Masses 1, 1 and 5 with charges 1, 2 and 3 in a 3D trap, at coupling 0.2

In the 3D continuum (ħ = 1), with no exchange symmetry imposed,
H = p₁²/2 + p₂²/2 + p₃²/10 + r₁²/2 + r₂² + 3r₃²/2 + 0.4/r₁₂ + 0.6/r₁₃ + 1.2/r₂₃.
Bound the lowest energy E.

Final and intermediate bounds are rounded outwards (lower ones down, upper ones up), with their coefficients rounded in the safe direction. Gaps come from the printed bounds.

1. No repulsion. Dropping the positive repulsion leaves independent oscillators, so E ≥ (3/2)(1 + √2 + √15/5) ≥ 4.783.

2. Tangents. By convexity in r², g/r ≥ 3g/(2d) − gr²/(2d³):
d = 1.8: 0.4/r₁₂ ≥ 0.3333 − 0.069r₁₂²/2
d = 1.5: 0.6/r₁₃ ≥ 0.6 − 0.178r₁₃²/2
d = 1.4: 1.2/r₂₃ ≥ 1.2857 − 0.438r₂₃²/2
The potential is then at least 2.219 + Σ Kᵢⱼrᵢ·rⱼ/2, with K = [0.753, 0.069, 0.178; 0.069, 1.493, 0.438; 0.178, 0.438, 2.384].

3. A sum of squares. For symmetric B and the mass matrix M, Σ ‖(∇ⱼ + (Br)ⱼ)ψ‖²/(2mⱼ) ≥ 0 says that the kinetic energy plus r·BM⁻¹Br/2 is at least (3/2)Σ Bᵢᵢ/mᵢ. B = [0.86, 0.03, 0.11; 0.03, 1.21, 0.23; 0.11, 0.23, 3.4] leaves
K − BM⁻¹B = [0.01008, 0.00184, 0.0017; 0.00184, 0.01742, 0; 0.0017, 0, 0.007],
which is diagonally dominant, hence nonnegative. Dropping it, E ≥ 2.219 + (3/2)(0.86 + 1.21 + 3.4/5) = 6.344.

4. A Gaussian trial state. In exp(−r·Cr/20), ⟨pᵢ²⟩ = 0.15Cᵢᵢ, and each Cartesian component has the covariance 5C⁻¹. A component of rᵢⱼ has the variance σ² = 5(C⁻¹ᵢᵢ + C⁻¹ⱼⱼ − 2C⁻¹ᵢⱼ), and ⟨1/rᵢⱼ⟩ = √(2/π)/σ. Take C = [8, 0, 1; 0, 12, 3; 1, 3, 32], whose leading minors are 8, 96, 2988, with C⁻¹ = [375, 3, −12; 3, 255, −24; −12, −24, 96]/2988.
Kinetic energy: 0.075(8 + 12 + 32/5) = 1.98
Trap: (15/2)(375 + 2·255 + 3·96)/2988 ≤ 2.9443
Repulsion: √(1195.2/π)·(0.4/√624 + 0.6/√495 + 1.2/√399) ≤ 2.0102
So E ≤ 1.98 + 2.9443 + 2.0102 ≤ 6.935.

Result: 6.344 ≤ E ≤ 6.935. The gap is 27.5% of the trial energy's rise above step 1, 2.152.

Second case. With no exchange symmetry imposed,
H = p₁²/2 + p₂²/2 + p₃²/10 + r₁²/2 + r₂² + 3r₃²/2 + 1/r₁₂ + 1.5/r₁₃ + 3/r₂₃.

1. No repulsion. As in the last case.

2. Tangents. By convexity in r², g/r ≥ 3g/(2d) − gr²/(2d³):
d = 2: 1/r₁₂ ≥ 0.75 − 0.125r₁₂²/2
d = 1.7: 1.5/r₁₃ ≥ 1.3235 − 0.306r₁₃²/2
d = 1.6: 3/r₂₃ ≥ 2.8125 − 0.733r₂₃²/2
The potential is then at least 4.886 + Σ Kᵢⱼrᵢ·rⱼ/2, with K = [0.569, 0.125, 0.306; 0.125, 1.142, 0.733; 0.306, 0.733, 1.961].

3. A sum of squares. B = [0.74, 0.06, 0.21; 0.06, 1.04, 0.44; 0.21, 0.44, 2.93] leaves
K − BM⁻¹B = [0.00898, −0.00028, 0.00114; −0.00028, 0.01808, 0.00496; 0.00114, 0.00496, 0.00632],
which is diagonally dominant, hence nonnegative. Dropping it, E ≥ 4.886 + (3/2)(0.74 + 1.04 + 2.93/5) = 8.435.

4. A Gaussian trial state. Take C = [7, 1, 2; 1, 10, 5; 2, 5, 27], whose leading minors are 7, 69, 1668, with C⁻¹ = [245, −17, −15; −17, 185, −33; −15, −33, 69]/1668.
Kinetic energy: 0.075(7 + 10 + 27/5) = 1.68
Trap: (15/2)(245 + 2·185 + 3·69)/1668 ≤ 3.6961
Repulsion: √(667.2/π)·(1/√464 + 1.5/√344 + 3/√320) ≤ 4.2992
So E ≤ 1.68 + 3.6961 + 4.2992 ≤ 9.676.

Result: 8.435 ≤ E ≤ 9.676. The gap is 25.4% of the trial energy's rise above step 1, 4.893.

Third case. With no exchange symmetry imposed,
H = p₁²/2 + p₂²/2 + p₃²/10 + r₁²/2 + r₂² + 3r₃²/2 + 2/r₁₂ + 3/r₁₃ + 6/r₂₃.

1. No repulsion. Dropping the positive repulsion leaves independent oscillators, so E ≥ (3/2)(1 + √2 + √15/5) ≥ 4.78.

2. Tangents. By convexity in r², g/r ≥ 3g/(2d) − gr²/(2d³):
d = 2.2: 2/r₁₂ ≥ 1.363 − 0.188r₁₂²/2
d = 2: 3/r₁₃ ≥ 2.25 − 0.375r₁₃²/2
d = 1.9: 6/r₂₃ ≥ 4.736 − 0.875r₂₃²/2
The potential is then at least 8.349 + Σ Kᵢⱼrᵢ·rⱼ/2, with K = [0.437, 0.188, 0.375; 0.188, 0.937, 0.875; 0.375, 0.875, 1.75].

3. A sum of squares. B = [0.63, 0.1, 0.28; 0.1, 0.92, 0.59; 0.28, 0.59, 2.56] leaves
K − BM⁻¹B = [0.01442, −0.00004, −0.00376; −0.00004, 0.01098, 0.00212; −0.00376, 0.00212, 0.01278],
which is diagonally dominant, hence nonnegative. Dropping it, E ≥ 8.349 + (3/2)(0.63 + 0.92 + 2.56/5) ≥ 11.44.

4. A Gaussian trial state. Take C = [6, 1, 3; 1, 9, 7; 3, 7, 23], whose leading minors are 6, 53, 886, with C⁻¹ = [158, −2, −20; −2, 129, −39; −20, −39, 53]/886.
Kinetic energy: 0.075(6 + 9 + 23/5) = 1.47
Trap: (15/2)(158 + 2·129 + 3·53)/886 ≤ 4.868
Repulsion: √(354.4/π)·(2/√291 + 3/√251 + 6/√260) ≤ 7.209
So E ≤ 1.47 + 4.868 + 7.209 ≤ 13.55.

Result: 11.44 ≤ E ≤ 13.55. The gap is 24.1% of the trial energy's rise above step 1, 8.77.